Temple and Lehmann bounds for the Hellmann pseudopotential in the s wave

In the continuum in three dimensions, H = −½∇² + V(r) in atomic units, with V(r) = −1/r + 2e^(−r)/r. Bound the lowest level E with ℓ = 0, using N-term polynomials in r times r e^(−0.3r) or in r² times r e^(−0.04r²) as reduced radial functions. Errors are relative to the binding energy.

Bounds are rounded outwards (lower ones down, upper ones up), and Temple's parameter ρ is rounded down. Errors and the gap come from the printed numbers.

Temple's bound, E ≥ ⟨H⟩ − σ²/(ρ − ⟨H⟩) with σ² = ⟨H²⟩ − ⟨H⟩², follows from (H − E)(H − ρ) ≥ 0. It needs a ρ above ⟨H⟩ and no higher than the rest of this sector's spectrum. Interval arithmetic shows V ≥ −0.0218 − 0.88/r. That Coulomb potential, a constant plus ½[−b/r] with b = 1.76, adds ½[−b²/(2n + 2)²] to that constant for n nodes. It therefore has its second level at −0.0218 + ½[−(1.76/4)²] ≈ −0.11860, so take ρ = −0.1186. For reference, node counting gives −0.1899224 < E < −0.1899223. The tables give the N-term Ritz upper bound, that state's variance and Temple bound, and Lehmann's lower bound. Brackets give errors from the middle of the node count's interval.

For u = r e^(−0.3r), Hu/u = −0.7/r − 0.045 + 2e^(−r)/r. ⟨1/r⟩ = 0.3 and ⟨e^(−r)/r⟩ = 27/640 = 0.0421875, so ⟨H⟩ ≈ −0.170625. The square is 0.49/r² + 0.063/r + 0.002025 − 2.8e^(−r)/r² − 0.18e^(−r)/r + 4e^(−2r)/r², so ⟨H²⟩ ≈ 0.08820000 + 0.01890000 + 0.00202500 − 0.18900000 − 0.00759375 + 0.16615385 ≈ 0.0786851 and σ² ≈ 0.0495722. Temple subtracts 0.0495722/0.0520250 ≈ 0.9529.
With u normalized and ru added, the matrices of 1, H and H² are S ≈ [[1, 5], [5, 33.3333]], H ≈ [[−0.170625, −0.819531], [−0.819531, −4.30225]] and G ≈ [[0.0786851, 0.109726], [0.109726, 0.695735]]. From the unrounded entries, Ritz's equation is λ² + 0.215332λ + 0.00749271 ≈ 0. Lehmann's bound, the best Temple bound in the span, is the root below ρ of det(G − ρH − λ(H − ρS)), here λ² − 0.734741λ − 0.322174 ≈ 0.
N | Ritz | its σ² | its Temple bound | Lehmann
1 | −0.1706 (10%) | 0.04957 | −1.124 (492%) | −1.124 (492%)
2 | −0.1716 (9.6%) | 0.0680 | −1.46 (669%) | −0.309 (63%)
3 | −0.1783 (6.1%) | 0.0287 | −0.660 (248%) | −0.223 (17%)
4 | −0.1852 (2.5%) | 0.00820 | −0.309 (63%) | −0.205 (7.9%)
6 | −0.18963 (0.15%) | 0.000440 | −0.1959 (3.1%) | −0.1943 (2.3%)
8 | −0.189850 (0.038%) | 0.00139 | −0.210 (11%) | −0.1937 (2.0%)
At N = 8 (80 ms), the Ritz state's innermost 1% of probability carries 96% of σ², and its outermost 1% carries under 1%. The node count's ρ = −0.075 would take Lehmann's bound to −0.19044 (0.27%).

For u = r e^(−0.04r²), Hu/u = −1/r + 0.12 − 0.0032r² + 2e^(−r)/r. ⟨1/r⟩ = 0.4√2/√π ≈ 0.319154, ⟨r²⟩ = 75/4 = 18.75 and ⟨e^(−r)/r⟩ ≈ 0.0364912, so ⟨H⟩ ≈ −0.186172. The square is 1/r² − 0.24/r + 0.0144 + 0.0064r − 0.000768r² + 0.00001024r⁴ − 4e^(−r)/r² + 0.48e^(−r)/r − 0.0128r e^(−r) + 4e^(−2r)/r², so ⟨H²⟩ ≈ 0.160000 − 0.076597 + 0.014400 + 0.025532 − 0.014400 + 0.006000 − 0.180904 + 0.017516 − 0.001471 + 0.098457 ≈ 0.04853 and σ² ≈ 0.01387. Temple subtracts 0.01387/0.06757 ≈ 0.2053.
Adding r²u gives S ≈ [[1, 18.75], [18.75, 585.938]], H ≈ [[−0.186172, −3.38456], [−3.38456, −72.0236]] and G ≈ [[0.0485326, 0.646296], [0.646296, 12.6787]]. From the unrounded entries, Ritz's equation is λ² + 0.231201λ + 0.00833508 ≈ 0. Lehmann's is λ² + 0.188752λ − 0.0420391 ≈ 0.
N | Ritz | its σ² | its Temple bound | Lehmann
1 | −0.1861 (2.0%) | 0.01387 | −0.392 (106%) | −0.392 (106%)
2 | −0.1865 (1.8%) | 0.01537 | −0.413 (117%) | −0.321 (69%)
3 | −0.1873 (1.4%) | 0.01686 | −0.433 (128%) | −0.320 (68%)
4 | −0.1874 (1.3%) | 0.01642 | −0.427 (125%) | −0.295 (55%)
6 | −0.18765 (1.2%) | 0.01528 | −0.409 (115%) | −0.283 (49%)
8 | −0.1880 (1.0%) | 0.01384 | −0.388 (104%) | −0.275 (45%)
At N = 8 (2.2 s), the Ritz state's innermost 1% of probability carries 93% of σ², and its outermost 1% carries under 1%.

With ρ = −0.1186, the tables give at best −0.1937 ≤ E ≤ −0.189850, a gap of 2.0%.